A band-filling lower bound for the Hubbard model on the triangular lattice at n = 1

Spin-½ electrons move on an infinite two-dimensional lattice. The bond vectors, in the lattice basis, are (1,0), (0,1), (1,1). Each site has six bonds.

  H = −Σ_bonds t T_ij + Σ_sites U d_i,

with T_ij = Σ_σ (c†_iσ c_jσ + h.c.), n_i = n_i↑ + n_i↓ and d_i = n_i↑ n_i↓. Here t = 1 and U = 5. There is n = 1 electron per site, and e is the ground-state energy per site. How well does Pauli's principle for the Hubbard operators bound e?

Bounds are rounded outwards (lower ones down, upper ones up). Gaps and percentages come from the printed numbers.

All sites are equivalent, so a ground state averaged over lattice symmetries and spin rotations has ⟨n_iσ⟩ = 1/2. Split c_σ into ξ_σ = c_σ(1 − n_−σ) and η_σ = c_σ n_−σ. Their mean anticommutators are 1/2 and 1/2, with no cross term. On a site Σ_σ η†η = 2d and ξ†η = 0, so for any μ and λ, H − μN is a quadratic form in (ξ, η). Each level ε of the hopping matrix gives it the block [[ε − μ, ε − λ], [ε − λ, ε − μ + 2.5]]. Since 0 ≤ A†A ≤ {A, A†} for any sum A of these operators, the matching block of occupations lies between 0 and diag(1/2, 1/2). Its least energy f is the sum of the negative eigenvalues of that diagonal matrix times the form's block. They solve E² − τE + D = 0, with τ the product's trace and D its determinant. With both spins,
  e ≥ μ + 2 avg f(ε),
where avg is the mean over the levels.

The band is ε = −2 cos k₁ − 2 cos k₂ − 2 cos(k₁ + k₂). Let w sum the products of t over the walks of j steps from the origin to each site. By j:
    1: 1 on (−1,−1), (−1,0), (0,−1), (0,1), (1,0), (1,1). Σw² = 6.
    2: 6 on (0,0); 2 on (−2,−1), (−1,−2), (−1,−1), (−1,0), (−1,1), (0,−1), (0,1), (1,−1), (1,0), (1,1), (1,2), (2,1); 1 on (−2,−2), (−2,0), (0,−2), (0,2), (2,0), (2,2). Σw² = 90.
    3: 15 on 6 sites; 12 on (0,0); 6 on 12 sites; 3 on 12 sites; 1 on 6 sites. Σw² = 2040.
    4: 90 on (0,0); 60 on 6 sites; 48 on 6 sites; 34 on 6 sites; 16 on 12 sites; 12 on 6 sites; 6 on 6 sites; 4 on 12 sites; 1 on 6 sites. Σw² = 54810.
    5: 360 on (0,0); 340 on 6 sites; 220 on 6 sites; 200 on 6 sites; 120 on 12 sites; 75 on 6 sites; 40 on 6 sites; 35 on 12 sites; 20 on 6 sites; 10 on 12 sites; 5 on 12 sites; 1 on 6 sites. Σw² = 1588356.
    6: 2040 on (0,0); 1680 on 6 sites; 1320 on 6 sites; 1095 on 6 sites; 690 on 12 sites; 530 on 6 sites; 330 on 6 sites; 270 on 12 sites; 156 on 6 sites; 90 on 12 sites; 66 on 12 sites; 30 on 6 sites; 20 on 6 sites; 15 on 12 sites; 6 on 12 sites; 1 on 6 sites. Σw² = 47977776.
The moment M_j = avg ε^j is (−1)^j w at the start, and M_2j = Σw². These and longer walks give M_1 = 0, M_2 = 6, M_3 = −12, M_4 = 90, M_5 = −360, M_6 = 2040, M_7 = −10080 and M_8 = 54810.

A site's |t| add up to 6, so x = ε/6 lies in [−1, 1], and any polynomial p(x) ≤ f there gives a bound. It suffices that p ≤ 0, p ≤ τ and p² − τp + D ≥ 0, which exact root isolation confirms. The mean of x^j is M_j/6^j.
  μ = 1.2, λ = 0: τ = ε + 0.05, D = 0.025ε − 0.39, p = −3.271x² + 3x − 0.805, and 1.2 + 2(−0.805 − 3.271 × 1/6) gives e ≥ −1.5004.
  μ = 1.9, λ = 0.8: τ = ε − 0.65, D = 0.075ε − 0.445, p = −1.162x⁴ − 3.292x³ − 3.415x² + 4.366x − 1.132, and 1.9 + 2(−1.132 − 3.415 × 1/6 − 3.292 × (−1/18) − 1.162 × 5/72) gives e ≥ −1.2980.
  μ = 1.8, λ = 0.6: τ = ε − 0.55, D = 0.025ε − 0.405, p = −0.542x⁶ + 1.851x⁵ + 2.524x⁴ − 2.529x³ − 4.361x² + 4.027x − 1.017, and 1.8 + 2(−1.017 − 4.361 × 1/6 − 2.529 × (−1/18) + 2.524 × 5/72 + 1.851 × (−5/108) − 0.542 × 85/1944) gives e ≥ −1.2749.
For the last, with each entry rounded from its exact value:
ε | τ | D | roots | f | p
−6 | −6.550 | −0.555 | −6.634, 0.084 | −6.634 | −6.745
−4.5 | −5.050 | −0.518 | −5.150, 0.100 | −5.150 | −5.160
−3 | −3.550 | −0.480 | −3.680, 0.130 | −3.680 | −3.713
−1.5 | −2.050 | −0.443 | −2.247, 0.197 | −2.247 | −2.249
0 | −0.550 | −0.405 | −0.968, 0.418 | −0.968 | −1.017
1.5 | 0.950 | −0.368 | −0.295, 1.245 | −0.295 | −0.311
3 | 2.450 | −0.330 | −0.128, 2.578 | −0.128 | −0.203
4.5 | 3.950 | −0.293 | −0.073, 4.023 | −0.073 | −0.375
6 | 5.450 | −0.255 | −0.046, 5.496 | −0.046 | −0.047

Upper bounds come from trial states. Uncorrelated sites, filled at random so as to minimize just the on-site terms, have energy 0. A Hartree–Fock state in a quadrupled cell (local spins up to 0.32, hardly any net spin) gives e ≤ −0.7783. Separate strips holding 5/6 of the bonds, in matrix-product states of bond dimension 120, give e ≤ −0.7590. A gap is the distance from a lower bound to −0.7783, relative to the energy 0.7783 gained over the uncorrelated sites.

Higher degrees use longer walks:
highest degree allowed | μ | λ | lower bound | gap | seconds
2 | 1.2 | 0 | −1.5004 | 93% | 0.2
4 | 1.9 | 0.8 | −1.2980 | 67% | 0.3
6 | 1.8 | 0.6 | −1.2749 | 64% | 0.3
8 | 1.61 | 0.56 | −1.2336 | 58% | 0.4
12 | 1.66 | 0.56 | −1.2291 | 58% | 0.6
16 | 1.71 | 0.57 | −1.2268 | 58% | 0.8
24 | 1.69 | 0.57 | −1.2265 | 58% | 2

Bounding the two parts of H separately gives −1.9912 for the free band (at degree 24) and 0 for the on-site term, a gap of 156%. The table's last row closes 63% of that. With λ = μ, so that no multiple of ξ†η = 0 is added to H − μ Σ c†c, degree 24 gives −1.5390 in place of −1.2265.

Anderson's bound instead spreads one cell of H − μN over equivalent terms of an operator h on the sites 00 01 10 11 12 21, numbered from 1, and takes its lowest level over all particle numbers. Sites are named by position, so 10 is the site at (1,0). The best weights, at μ = 3.44, round to
  h = −0.62(T_12 + T_13)/2 − 0.59 T_14 − 0.87(T_24 + T_34)/2 − 0.34(T_25 + T_36)/2 − 0.58(T_45 + T_46)/2 + 0.95 d_1 + 1.45(d_2 + d_3)/2 + 2 d_4 + 0.6(d_5 + d_6)/2 − 0.62 n_1 − 1.05(n_2 + n_3)/2 − 1.44 n_4 − 0.33(n_5 + n_6)/2.
With 0, 1, 2, … electrons the lowest levels are about 0.00, −2.18, −3.87, −4.40, −4.75, −4.98, −5.059, −4.97, −4.77, −4.33, −3.80, −3.08, −1.88. The proved minimum gives e ≥ −5.0593 + 3.44 = −1.6193.
Below, n varies, and new upper bounds are from mean-field states.
n | separate parts | degree 24 | cluster | upper bound
1/4 | −1.1899 | −1.1631 | −1.4478 | −1.1063
1/2 | −1.8400 | −1.6880 | −2.0901 | −1.5177
3/4 | −2.0716 | −1.6726 | −2.0815 | −1.3648
1 | −1.9912 | −1.2265 | −1.6193 | −0.7783
The cluster never beats the degree-24 bound here.

Result: −1.2265 ≤ e ≤ −0.7783, a gap of 58%. The lower bound comes from band filling at degree 24, by a separate certificate that is not shown.